Boundary terms in a cluster bound for the site-dependent Hubbard model on the dimerized chain at n = 5/6

Spin-½ electrons move on an infinite one-dimensional lattice with sites A and B in each cell. Each cell's bonds, with the far end's cell offset in brackets, are of two types:
  α (strong): A–B, with t = 1
  β (weak): B–A(1), with t = 0.5
Each site has two bonds.

  H = −Σ_bonds t T_ij + Σ_sites U d_i,

with T_ij = Σ_σ (c†_iσ c_jσ + h.c.), n_i = n_i↑ + n_i↓ and d_i = n_i↑ n_i↓. Here U = 8 on A; U = 0 on B. There are n = 5/6 electrons per site, or 5/3 per cell, and e is the ground-state energy per site.

Take the cluster A0 B0 A1 B1, with sites numbered 1 to 4 in that order. Sites are named by position, so B1 is site B of cell 1. Which equalities between the means of equivalent operators raise its lower bound on e most, once the weights of H's own terms are optimized?

Bounds are rounded outwards (lower ones down, upper ones up). Gaps and percentages come from the printed numbers.

Averaging a ground state over the lattice's symmetries keeps its energy and gives equivalent terms equal means. So if a cluster operator h has the same total coefficient, for each type of term, as one cell of H − μ Σ n_i, then 2e − (5/3)μ = ⟨h⟩, which is at least the lowest level λ of h over all sectors of particle number and Sᶻ. Each bound has its own best μ, and a cluster's means refer to a mixture of the lowest states of h with the right density. The cluster has the bonds α 12 34, β 23. Equal weights give
  h = −0.5(T_12 + T_23 + T_34) + 4(d_1 + d_3) − μ[0.5(n_1 + n_2 + n_3 + n_4)],
and e ≥ −0.83215 at μ ≈ −0.26. The largest sector has 36 states. Some of the means that should agree are (uncertified)
  T_12 1.337, T_34 1.209;
  n_1 0.496, n_3 0.545;
  n_2 1.172, n_4 1.121.
The optimized weights, at μ = −0.25, round to
  h = −0.29 T_12 − 0.71 T_34 − 0.5 T_23 + 1.54 d_1 + 6.46 d_3 + 0.06 n_1 + 0.19 n_3 + 0.06 n_2 + 0.19 n_4.
With 0, 1, 2, … electrons the lowest levels are about 0.00, −0.73, −1.16, −1.223, −1.221, −0.80, 0.55, 2.24, 9.00. The proved minimum gives e ≥ [−1.22337 − 0.25 × 5/3]/2 ≥ −0.82002. A separate certificate, not shown, has less rounded coefficients, and its own minimum over all particle numbers gives −0.81969.

Upper bounds come from trial states. Uncorrelated sites, filled at random so as to minimize just the on-site terms, have energy 0. A Hartree–Fock state with no appreciable local spins and about equal densities on equivalent sites gives e ≤ −0.67986. Matrix-product states of bond dimension 16, 40 and 100 give e ≤ −0.78664, −0.78875 and −0.78910. A gap is the distance from a lower bound to −0.78910, relative to the energy 0.78910 gained over the uncorrelated sites.

If operators F and G are equivalent in the lattice, a multiple of F − G may be added to h, and the best one forces ⟨F⟩ = ⟨G⟩. We write S_i for the spin at i, P_ij = c†_i↑ c†_i↓ c_j↓ c_j↑ + h.c., X_ij = Σ_σ (c†_iσ c_jσ + h.c.) n_i,−σ and Y_ij = Σ_σ (c†_iσ c_jσ + h.c.)(n_i,−σ − n_j,−σ)². For the five types of operator whose means disagree most, among simple ones on up to three orbitals, imposing just the most violated relation gives
  S_1·S_2 − S_3·S_4, with mean 0.031: e ≥ −0.81803;
  n_3 n_4 − n_1 n_2, with mean 0.029: e ≥ −0.81841;
  X_43 − X_21, with mean 0.022: e ≥ −0.81913;
  d_2 − d_4, with mean 0.018: e ≥ −0.81921;
  Y_34 − Y_12, with mean 0.016: e ≥ −0.81947.
Each step below makes such trials and keeps the best, reoptimizing all coefficients. An arrow is a translation, and ~ another symmetry.
step | F | G | their sites | ⟨F⟩, ⟨G⟩ before | both after | lower bound | its rise as a share of the starting gap
1 | S_1·S_2 | S_3·S_4 | A0 B0 → A1 B1 | −0.205, −0.236 | −0.225 | −0.81803 | 5.4%
2 | d_4 | d_2 | B1 → B0 | 0.295, 0.286 | 0.290 | −0.81777 | 0.8%
3 | P_12 | P_34 | A0 B0 → A1 B1 | 0.099, 0.095 | 0.096 | −0.81769 | 0.3%
4 | X_43 | X_21 | B1 A1 → B0 A0 | 0.810, 0.805 | 0.808 | −0.81766 | 0.1%

Optimizing the weights of H's terms imposes 4 relations and gives −0.81969. Whole families add to that:
family | more relations | lower bound | share of that gap closed
+ S_i·S_j | 1 | −0.81803 | 5.4%
+ n_i n_j | 1 | −0.81841 | 4.2%
+ X_ij | 2 | −0.81880 | 2.9%
+ P_ij | 1 | −0.81893 | 2.5%
+ d_i | 1 | −0.81921 | 1.6%
+ n_i d_j | 2 | −0.81940 | 0.9%
+ Y_ij | 1 | −0.81947 | 0.7%
+ d_i d_j | 1 | −0.81963 | 0.2%
+ the families on up to two orbitals together | 10 | −0.81757 | 6.9%
The single families' largest mismatches at the optimized weights are S_1·S_2 −0.205 against S_3·S_4 −0.236; n_3 n_4 0.423 against n_1 n_2 0.394; X_43 0.816 against X_21 0.794; P_12 0.105 against P_34 0.092; d_2 0.303 against d_4 0.285; n_4 d_3 0.002 against n_2 d_1 0.001; Y_34 0.952 against Y_12 0.936; d_3 d_4 0.0001 against d_1 d_2 0.00001.
The last row took <0.1 s from a warm start, and the four chosen relations reach 96% of its gain over their starting point.

The gap 0.02847 of the best bound splits among the terms of H by the difference of their uncertified means:
term | coefficient per site | mean in the bound | in the best trial state | part of the gap
d_i on A | 4 | 0.0116 | 0.0105 | −0.004
T_ij on α bonds | −0.5 | 1.2985 | 1.3139 | −0.008
T_ij on β bonds | −0.25 | 0.8587 | 0.6969 | 0.040

Result: −0.81757 ≤ e ≤ −0.78910, a gap of 3.6%. The lower bound comes from adding the families on up to two orbitals together, by a separate certificate that is not shown. The best mean-field energy found, −0.67986, is too high by 0.10924 to 0.13771.